Moment hierarchy for the mixed-spin (2, 1/2) Heisenberg model on the Union Jack lattice, J = (0.3, 1)

Spins 2 (A sites) and 1/2 (B sites) sit on the infinite Union Jack lattice (the dual of the tiling 4.8²). Its 2D cell has two sites (A, B), and A(1,0) is A shifted by (1,0) cells. Each cell's six bonds form two symmetry classes:
class 1, J₁ = 0.3: A–A(1,0), A–A(0,1) (making a connected net)
class 2, J₂ = 1: A–B, A–B(1,0), A–B(0,−1), A–B(1,−1) (making a connected net)
H = Σ J Sᵢ·Sⱼ counts each bond once, with ħ = 1. Bound the ground-state energy per site, e.

Bounds and proved ranges are rounded outwards (lower ends down, upper ends up), and a tiny safety margin can shift even round values. Gaps and percentages come from the printed numbers.

Let c₁, c₂ be the means of ⟨S·S⟩ over each class. Then e = 0.3 c₁ + 2c₂. Squares give a first bound. Their four-spin terms cancel by S×S = iS, and an unbonded pair is given its extreme S·S.
Let S be B's spin, and L₂ the sum over A, A(−1,0), A(0,1), A(−1,1). For U = −3.83 S − 0.5 L₂ + iS×L₂ and V = 1.92 + S·L₂,
  0 ≤ U†·U + V² = 14.688075 + 13.33 S·L₂ + L₂².
On average S·L₂ = 4c₂ and L₂² ≤ 40 + 8c₁, so 8c₁ + 53.32 c₂ ≥ −54.688075.
Multiplying by 0.0375 gives e ≥ −2.05081 + R, with the remainder R = 0.0005 c₂. Since c₂ ≥ −3/2, R ≥ −0.00075. So e ≥ −2.0516.

Any state bounds e from above. These repeat a unit along the given cell vectors, perhaps with commuting or disjoint gates on top, so that interval arithmetic can evaluate them on the infinite lattice.
optimized unit | repeated by | e ≤
four unentangled spins | (1,1) (1,−1) | −1.6166
four spins with 12 commuting gates exp(−iθSᶻSᶻ), one a bond, in local axes | (1,1) (1,−1) | −1.8200
one 9-site, one 8-site and one 7-site cluster | (4,0) (1,3) | −1.7587
one 9-site, one 8-site and one 7-site cluster joined by four 3-site and four 2-site gates | (4,0) (1,3) | −1.8012

The matrix ⟨P†Q⟩ over any list of operators is positive semidefinite in every state. A ground state averaged over symmetries keeps its energy, so entries can be equated under translations and 8 point operations, and many vanish or coincide by spin symmetries and time reversal. Optimizing over the remaining entries, or moments, is a semidefinite program, whose dual certificate is verified in interval arithmetic. Lists are centred on A and B, with 1 included, and reach is the sum of an operator's sites' distances from the centre, in bonds. For example, with A, A(1,0), B as sites 0 to 2, the matrix's real part, summed over components, includes
P \ Q | S₀ | S₁ | S₂ | iS₀×S₁ | iS₀×S₂
S₀ | 6 | c₁ | c₂ | −c₁ | −c₂
S₁ | c₁ | 6 | ⟨S₁·S₂⟩ | c₁ | 0
S₂ | c₂ | ⟨S₁·S₂⟩ | 3/4 | 0 | c₂
iS₀×S₁ | −c₁ | c₁ | 0 | 36 − c₁ − ⟨(S₀·S₁)²⟩ | 6⟨S₁·S₂⟩ − Re⟨(S₀·S₁)(S₀·S₂)⟩
iS₀×S₂ | −c₂ | 0 | c₂ | 6⟨S₁·S₂⟩ − Re⟨(S₀·S₁)(S₀·S₂)⟩ | 3 − (1/2)c₂

rung | operators added (how many at each centre) | moments | e ≥ | relative gap to −1.8200 | uncertified c₁, c₂ | seconds
1 | Sᵢ to reach 1 (9+5) | 7 | −3.0501 | 68% | −1.84, −1.25 | <0.1
2 | Sᵢ to reach 3 (49+45) | 41 | −3.0501 | 68% | −1.83, −1.25 | <0.1
3 | Sᵢ·Sⱼ on bonds to reach 4 (56+48) | 125 | −2.3511 | 29% | −4.64, −0.48 | <0.1
4 | Sᵢ×Sⱼ on bonds to reach 5 (96+84) | 410 | −2.0406 | 12% | −2.75, −0.61 | 0.4
5 | rank-2 SᵢSⱼ on bonds to reach 4 (56+48) | 410 | −2.0406 | 12% | −2.75, −0.61 | 0.5
6 | products of spins two steps apart to reach 2 (108+54) | 1081 | −1.9711 | 8.3% | −2.99, −0.54 | 1
7 | three-spin products to reach 2 (112+24) | 1324 | −1.9393 | 6.6% | −2.88, −0.54 | 2
8 | Sᵢ·Sⱼ on bonds to reach 9 (280+268); Sᵢ×Sⱼ on bonds to reach 6 (120+112); rank-2 SᵢSⱼ on bonds to reach 9 (280+268); products of spins two steps apart to reach 4 (456+330); three-spin products to reach 3 (240+120) | 6957 | −1.9186 | 5.4% | −2.85, −0.53 | 100
Rank 2 is the symmetric traceless part of the tensor product, and pairs two steps apart get all three products. Three-spin products live on connected triples, as Sᵢ(Sⱼ·Sₖ) and Sᵢ·(Sⱼ×Sₖ). The levels of a four-arm star require 4c₁ ≥ −18, but rung 3 has −18.56. Rung 4 has −11.00. Here and below, a list inherits the bound of any list that it contains, where that is higher than its own solve gave.

Starting from rung 7's −1.9393, each group of operators is either dropped or extended by one shell, and the extensions' gains were used to choose rung 8:
operators | e ≥ if dropped | next reach (how many) | moments | e ≥ if extended
Sᵢ | −1.9638 | 4 (81+77) | 1677 | −1.9386
Sᵢ·Sⱼ on bonds | −1.9498 | 5 (96+84) | 1495 | −1.9378
Sᵢ×Sⱼ on bonds | −1.9629 | 6 (120+112) | 1533 | −1.9385
rank-2 SᵢSⱼ on bonds | −1.9393 | 5 (96+84) | 1495 | −1.9393
products of spins two steps apart | −1.9553 | 3 (228+150) | 1886 | −1.9352
three-spin products | −1.9711 | 3 (240+120) | 2402 | −1.9281
Dropping three-spin products costs most, 0.0318 or 27% of that rung's gap. Of the extensions that were run, that of three-spin products gains most, 0.0112 or 9.4% of that rung's gap. Adding Sᵢ·Sⱼ on bonds gained 0.699 at first, but only 0.0105 of that is lost by dropping them now.

Rung 8 raises the −2.0516 worked out above to −1.9186, with a separate certificate that isn't printed. So −1.9186 ≤ e ≤ −1.8200, which is 0.2034 to 0.3020 below the unentangled state's −1.6166. Diagonalizing 12 sites with periods (2,−2) (1,2) gives an uncertified −1.5682, which the upper bound rules out for the infinite lattice. Minimizing and maximizing a mean under rung 7 and e ≤ −1.8200 bounds it too.
symmetry-averaged mean | rung 8, uncertified | best trial state | proved range
c₁ | −2.854 | −2.610 | −3.825 to −1.137
c₂ | −0.531 | −0.519 | −0.740 to −0.336
S·S on A–A(1,1) (2 steps) | 3.599 | not run | 2.515 to 3.981
S·S on A–B(−1,0) (2 steps) | −0.249 | not run | −0.554 to 0.251
S·S on A–B(−1,1) (3 steps) | −0.331 | not run | −0.802 to 0.516
S·S on A–A(2,1) (3 steps) | −2.532 | not run | −3.893 to −0.052
S·S on A–A(2,2) (4 steps) | 3.553 | not run | not run

At other values of J₁, rung 7 and a state with commuting gates, its repeating unit and angles chosen afresh for each row, give these bounds, beside the rung's uncertified means:
J₁ | e ≥ | e ≤ | relative gap | c₁ | c₂ | S·S on A–A(1,1)
−0.3 | −3.4045 | −3.3867 | 0.53% | 3.93 | −1.11 | 3.90
−0.1 | −2.6192 | −2.6015 | 0.68% | 3.92 | −1.11 | 3.88
0.1 | −1.8375 | −1.8189 | 1.0% | 3.89 | −1.11 | 3.85
0.5 | −2.5983 | −2.4636 | 5.5% | −3.59 | −0.40 | 3.61
0.7 | −3.3540 | −3.2191 | 4.2% | −3.93 | −0.30 | 3.69
1.1 | −4.9878 | −4.8329 | 3.2% | −4.19 | −0.19 | 3.77